Ground-state phase diagram of the Ising model on the checkerboard lattice

The infinite checkerboard lattice consists of the integer points (x, y) with x + y odd, with metric R² = x² + y². Only symmetries that also keep the grid of points with x and y both even count. Each site has a spin σ = ±1, and H = Σ J σᵢσⱼ, counting each pair once, with couplings labelled by symmetry class.

class | R² | example | pairs per site
1 | 2 | (1,0) to (0,1) | 2
2 | 4 | (−1,0) to (1,0) | 1
3 | 8 | (−1,0) to (1,2) | 2

Bound the ground-state energy per site, E₀, for all real J₁, J₂ and J₃.

With spatial averages C = ⟨σᵢσⱼ⟩, the energy per site is E = 2J₁C₁ + J₂C₂ + 2J₃C₃. An inequality that holds in every state of a small cluster can be averaged over all the cluster's symmetry images. That makes it a linear constraint on these moments in any configuration, periodic or not. Below, a, b, c, … are the values on a cluster's sites, in order, and brackets give the classes of their pairs.

On the straight row a (0,−1), b (1,0), c (2,1) [ab, bc in class 1; ac in 3], ⟨(a−b+c)²⟩ = 3 − 4C₁ + 2C₃ ≥ 1, as the sum is odd, so L₁ = 1 − 2C₁ + C₃ ≥ 0.
On the right triangle a (−1,0), b (1,0), c (0,1) [ac, bc in 1; ab in 2], (a+b−c)² ≥ 1 gives L₂ = 1 − 2C₁ + C₂ ≥ 0.
On the sites of L₁, (a+b+c)² ≥ 1 gives L₃ = 1 + 2C₁ + C₃ ≥ 0.
On the sites of L₂, (a+b+c)² ≥ 1 gives L₄ = 1 + 2C₁ + C₂ ≥ 0.

These, with the obvious 1 − C₂ ≥ 0 and 1 − C₃ ≥ 0, enclose a polytope with 5 vertices. As E is linear, its least value at a vertex bounds E₀ from below.

vertex | k with Lₖ = 0 | C₁ | C₂ | C₃ | E
I | 1, 2 | 1 | 1 | 1 | 2J₁ + J₂ + 2J₃
II | 3, 4 | −1 | 1 | 1 | J₂ + 2J₃ − 2J₁
III | 2, 4 | 0 | −1 | 1 | 2J₃ − J₂
IV | 1, 3 | 0 | 1 | −1 | J₂ − 2J₃
V | 1, 2, 3, 4 | 0 | −1 | −1 | −J₂ − 2J₃

Periodic structures realize these:
I: σ = +1 everywhere.
II: σ = −1 only where x ≡ 1 mod 2 (2-site cell).
III: σ = −1 only where x + y ≡ 1 mod 4 (4-site √2×√2 cell).
IV: σ = −1 only at (1,0), (3,0), (0,1), (0,3), with periods (4,0), (0,4) (8-site 2×2 cell).
V: σ = −1 only at (1,0), (0,1), (2,1), (1,2), with periods (4,0), (0,4) (8-site 2×2 cell).

As all 5 are realized, the bound is always exact. A realized vertex is a ground state wherever no adjacent vertex (in brackets) is lower:
I: J₁ ≤ 0 (II), J₁ + J₂ ≤ 0 (III), J₁ + 2J₃ ≤ 0 (IV), J₁ + J₂ + 2J₃ ≤ 0 (V).
II: J₁ ≥ 0 (I), J₁ ≥ J₂ (III), J₁ ≥ 2J₃ (IV), J₁ ≥ J₂ + 2J₃ (V).
III: J₁ + J₂ ≥ 0 (I), J₂ ≥ J₁ (II), J₃ ≤ 0 (V).
IV: J₁ + 2J₃ ≥ 0 (I), 2J₃ ≥ J₁ (II), J₂ ≤ 0 (V).
V: J₁ + J₂ + 2J₃ ≥ 0 (I), J₂ + 2J₃ ≥ J₁ (II), J₃ ≥ 0 (III), J₂ ≥ 0 (IV).

The last table starts from the box in which each moment has its own range, and admits the Lₖ by cluster size. It counts the region's vertices and those that a structure realizes. The searches whose results were kept took 0.4 s.

inequalities | vertices | realized | relative volume
none | 8 | 2 | 3.00
up to 3 sites | 5 | 5 | 1.00